Bounds on ground-state correlations in the t–J model on the triangular necklace at n = 1/3

Spin-½ electrons move on an infinite one-dimensional lattice with sites A, B and C in each cell, and the operators c are projected so that no site is doubly occupied. Each cell's bonds, with the far end's cell offset in brackets, are of three types:
  α (in triangles): A–B, A–C, with t = 1, J = 0.5
  β (in triangles): B–C, with t = 1, J = 0.5
  γ (backbone): A–A(1), with t = 0.5, J = 0.12
Coordination numbers are 4 for A, and 2 for B and C.

  H = Σ_bonds [−t T_ij + J(S_i·S_j − (1/4) n_i n_j)],

with T_ij = Σ_σ (c†_iσ c_jσ + h.c.), n_i = n_i↑ + n_i↓ and S_i the spin at i. There are n = 1/3 electrons per site, or 1 per cell, and e is the ground-state energy per site. What can be proved about ⟨S(A0)·S(B0)⟩ and ⟨T(A0,A1)⟩ and about other local means, in any ground state averaged over the translations and point symmetries of H? Sites are named by position, so B1 is site B of cell 1.

Bounds and proved ranges are rounded outwards (lower ends down, upper ends up), and a tiny safety margin can shift even round values. Percentages and ratios come from the printed numbers.

Averaging also over spin rotations changes none of the means bounded here. The state's expectation values (moments) have the given density, and obey four more kinds of constraint. Minimizing and maximizing a mean over all symmetric moments that do so is a semidefinite program, whose dual certifies the range.

Positivity: ⟨O†O⟩ ≥ 0 for every O on one bond, and for all linear combinations of the following. Operators are taken from windows: those of radius 0 to 4, counted in bonds, around the site B0 hold 1, 3, 5, 11 and 17 sites. The largest supplies c_i. That of radius 3 supplies S_i; n_i; c†_i c_j; c_i c_j; ñ_i c_j; S_i c_j. Here a pair i, j is a bond; ñ_i = n_i − 2/3. Adjoints and all spin components are included. Positivity is also imposed for all O on the sites A0 B0 C0 A1 B1. These involve 830 moments and give e ≥ −0.68947.

Energy: a ground state lies below every trial state. Uncorrelated sites, filled at random, have energy −0.015. A Fermi sea with one fixed spin direction on each site (a net spin of 0.17 per site) gives e ≤ −0.67889. Matrix-product states of bond dimension 16, 40 and 100 give e ≤ −0.68634, −0.68645 and −0.68646. So the moments' energy is held below −0.68646.

Stationarity: ⟨[H, O]⟩ = 0 for every number-conserving O. A search among O of low degree gave seven independent equations with no new moments, raising the bound to −0.68945. An example follows. We write S_ij = ½ c†_i σ c_j + h.c. (σ being the Pauli matrices).
O = Σ_σ c†_iσ c_jσ − h.c., with i = B0, j = A0, gives after merging equivalent terms
  −2⟨n(A0)⟩ + 2⟨n(B0)⟩ − ⟨T(A0,B0)⟩ + ⟨T(B0,C0)⟩ + ⟨T(B0,A1)⟩ − 0.5⟨n(A0) T(B0,C0)⟩ + 0.5⟨n(B0) T(A0,C0)⟩ + 2⟨S(A0)·S(B0,C0)⟩ − 2⟨S(B0)·S(A0,C0)⟩ − 0.5⟨n(A0) T(B0,A1)⟩ + 0.06⟨n(A1) T(A0,B0)⟩ + 2⟨S(A0)·S(B0,A1)⟩ − 0.24⟨S(A1)·S(A0,B0)⟩ = 0.
From the best trial state's unrounded means these terms are about −0.7127, 0.6436, −0.6519, 0.6380, 0.1402, −0.0110, 0.0051, −0.0257, 0.0152, −0.0138, 0.0137, −0.0639 and 0.0232, which cancel to four decimals.

Stability: the state is a ground state of H − μN for some chemical potential μ, so ⟨O†[H − μN, O]⟩ ≥ 0. This is imposed for linear combinations of one-site operators from the window of radius 3. Since μ is unknown, they have to conserve N. For Hermitian O it is the sum rule ⟨[O, [H, O]]⟩ ≥ 0:
  O = n(A0) gives 2⟨T(A0,B0)⟩ + ⟨T(A0,A1)⟩ ≥ 0;
  O = Sᶻ(A0) gives 0.5⟨T(A0,B0)⟩ − (2/3)⟨S(A0)·S(B0)⟩ + 0.25⟨T(A0,A1)⟩ − 0.16⟨S(A0)·S(A1)⟩ ≥ 0.

The table has the proved ranges as constraints are added, and then as some are weakened again.
constraints | ⟨S(A0)·S(B0)⟩ | ⟨T(A0,A1)⟩ | seconds
single bonds and energy | −0.0821 to 0.0210 | 0.041 to 1.000 | 0.1
positivity and energy | −0.0173 to −0.0028 | 0.128 to 0.299 | 8
+ stationarity | −0.0168 to −0.0030 | 0.133 to 0.289 | 8
+ stability | −0.0168 to −0.0030 | 0.133 to 0.289 | 8
all four, with the mean-field ceiling −0.67889 | −0.0255 to 0.0017 | 0.065 to 0.350 | 7
no energy ceiling | −0.1667 to 0.0715 | −0.001 to 0.685 | 5
no energy ceiling and no stability | −0.1876 to 0.0834 | −0.685 to 0.685 | 6
For ⟨S(A0)·S(B0)⟩, stationarity narrows the range by 4.8%. With no ceiling it is 17 times as wide, and there stability cuts 12% of the range. For ⟨T(A0,A1)⟩, stationarity narrows the range by 8.8%. With no ceiling it is 4.4 times as wide, and there stability cuts 50% of the range.

With all constraints, the proved ranges are these, beside uncertified values.
mean | bonds apart | proved range | best trial state | mean field
⟨n(B0)⟩ | 0 | 0.3161 to 0.3232 | 0.3218 | 0.3276
⟨n(A0)⟩ | 0 | 0.353 to 0.368 | 0.356 | 0.345
⟨T(A0,A1)⟩ | 1 | 0.133 to 0.289 | 0.195 | 0.145
⟨T(B0,C0)⟩ | 1 | 0.614 to 0.645 | 0.638 | 0.655
⟨T(A0,B0)⟩ | 1 | 0.631 to 0.665 | 0.652 | 0.654
⟨T(A0,A2)⟩ | 2 | −0.064 to 0.099 | 0.029 | 0.011
⟨S(A0)·S(B0)⟩ | 1 | −0.0168 to −0.0030 | −0.0064 | 0.0015
⟨S(B0)·S(C0)⟩ | 1 | −0.0071 to −0.0004 | −0.0021 | 0.0000
⟨S(A0)·S(A1)⟩ | 1 | −0.096 to −0.016 | −0.049 | 0.028
⟨S(A0)·S(A2)⟩ | 2 | −0.091 to 0.113 | 0.017 | 0.030
⟨S(A0)·S(B1)⟩ | 2 | −0.087 to −0.015 | −0.047 | 0.028
⟨n(A0) n(A1)⟩ | 1 | 0.104 to 0.143 | 0.120 | 0.114
⟨n(B0) n(C0)⟩ | 1 | 0.0007 to 0.0095 | 0.0028 | 0.0000
⟨n(A0) n(B0)⟩ | 1 | 0.004 to 0.024 | 0.011 | 0.006
⟨n(A0) n(A2)⟩ | 2 | 0.099 to 0.163 | 0.127 | 0.119
⟨n(A0) n(B1)⟩ | 2 | 0.102 to 0.124 | 0.113 | 0.113

The sign of the spin correlation is antiferromagnetic for ⟨S(A0)·S(B0)⟩, ⟨S(B0)·S(C0)⟩, ⟨S(A0)·S(A1)⟩ and ⟨S(A0)·S(B1)⟩, and left open for ⟨S(A0)·S(A2)⟩. The ranges prove, for instance, ⟨n(A0)⟩ > ⟨n(B0)⟩, ⟨T(B0,C0)⟩ > ⟨T(A0,A1)⟩, ⟨T(A0,B0)⟩ > ⟨T(A0,A1)⟩ and ⟨S(B0)·S(C0)⟩ > ⟨S(A0)·S(A1)⟩. They exclude the mean-field value of 8 of these means. The energy itself is known to 0.45% of the 0.67146 gained over the uncorrelated sites: −0.68945 ≤ e ≤ −0.68646.